The spin of six strongly repelling electrons on a seven-site cluster with 14 bonds

The seven sites have one orbital each, and the 14 bonds are 1–2–3–4–5, 6–7, 1–4, 1–5, 1–6, 1–7, 2–4, 2–5, 2–6, 2–7 and 3–6. The Hamiltonian is H = −t Σ hᵢⱼ + U Σ nᵢ↑nᵢ↓, where hᵢⱼ = Σσ (c†ᵢσ cⱼσ + h.c.) hops along a bond. Here t = 1, so energies are in units of t.

This finite Hubbard model holds six electrons, and E(S) is its lowest energy with total spin S. Which spin does the ground state have at large U, and from which U on can that be proved?

Each U that suffices for the proof is rounded up, as are bounds marked ≤. Ratios come from the printed numbers.

The one-electron levels are −4.20147, −1, −0.54510, 1 (twice), 1.74657 and 2. The fully polarized state fills the lowest six, for an energy of −2.0000 at any U. There is one hole, and the product of the matrix elements −t is negative around the loop through sites 1, 2 and 4, so Nagaoka's sign condition fails. Let T be the hopping, P project on states with no doubly occupied site, and Q = 1 − P. At U = ∞ only PTP is left.

S | multiplets in P | in Q | lowest of T | lowest of PTP
0 | 35 | 455 | −11.4931 | −3.0297
1 | 63 | 525 | −9.9480 | −2.9106
2 | 35 | 105 | −7.9480 | −2.7607
3 | 7 | 0 | −2.0000 | −2.0000

The singlet wins at U = ∞, and since that state feels no repulsion, its energy E* ≈ −3.0297 is an upper bound at every U. For another spin, let γ be the height of PTP above E*, and κ the depth of T below E*, so that Q(H − E*)Q ≥ U − κ. With B = QTP, the Schur complement shows that this spin lies above E* once U > κ + ‖B(PTP − E*)⁻¹B†‖, and more crudely once U > κ + ‖B‖²/γ. For S = 1 the crude value is about 6.9183 + 24.92/0.1191. Keeping all of QHQ gives the exact U at which the spin passes E*. Each value is rounded up and verified (0.2 s in all), and covers every larger U. S = 3 has no states in Q, and stays above E*.

S | κ | γ | ‖B‖² | U that suffices: crude | with the resolvent | with all of QHQ
1 | 6.9183 | 0.1191 | 24.92 | 217 | 199 | 191
2 | 4.9183 | 0.2690 | 18.67 | 74.4 | 71.9 | 66

So the ground state is a singlet for every U ≥ 191. The crude test asks for 1.14 times that, and the resolvent for 1.04 times. The singlet's own energy is lower at finite U, and an upper bound found at one U holds for all smaller U. Using it in place of E* extends the proof a step at a time.

from U | E(0) ≤ | first other spin to reach it | proved down to U
191 | −3.1625 | 1 | 90
90 | −3.3105 | 1 | 56.4
56.4 | −3.4755 | 1 | 39.7
39.7 | −3.6587 | 1 | 29.7
29.7 | −3.8633 | 1 | 23.1
23.1 | −4.0899 | 1 | 18.4
18.4 | −4.3429 | 1 | 14.9
14.9 | −4.6244 | 1 | 12.2

Together these prove S = 0 for all U ≥ 12.2, where we stop. Uncertified values of E(S) − E*, for the spins that depend on U, are:

U | S = 0 | S = 1 | S = 2
5 | −3.868 | −3.271 | −2.386
10 | −2.267 | −1.904 | −1.330
20 | −1.215 | −0.969 | −0.588
50 | −0.502 | −0.331 | −0.084
100 | −0.253 | −0.108 | 0.091
200 | −0.127 | 0.005 | 0.180
500 | −0.051 | 0.074 | 0.233

Other electron numbers N < 7 go the same way.

N | E* | other S | κ | γ | ‖B‖² | U with the resolvent | with all of QHQ
2 | −6.8637 (S = 0) | 1 | −1.6622 | 1.6622 | 0.00 | 0 | 0
3 | −6.9692 (S = 1/2) | 3/2 | −1.2226 | 1.2226 | 0.00 | 0 | 0
4 | −6.6208 (S = 1) | 0 | 3.7821 | 0.3617 | 24.84 | 62.1 | 54.2
4 | the same | 2 | −1.8742 | 1.8742 | 0.00 | 0 | 0
5 | −5.3717 (S = 1/2) | 3/2 | 3.5763 | 0.4026 | 19.98 | 50.3 | 44.1
5 | the same | 5/2 | −1.6251 | 1.6251 | 0.00 | 0 | 0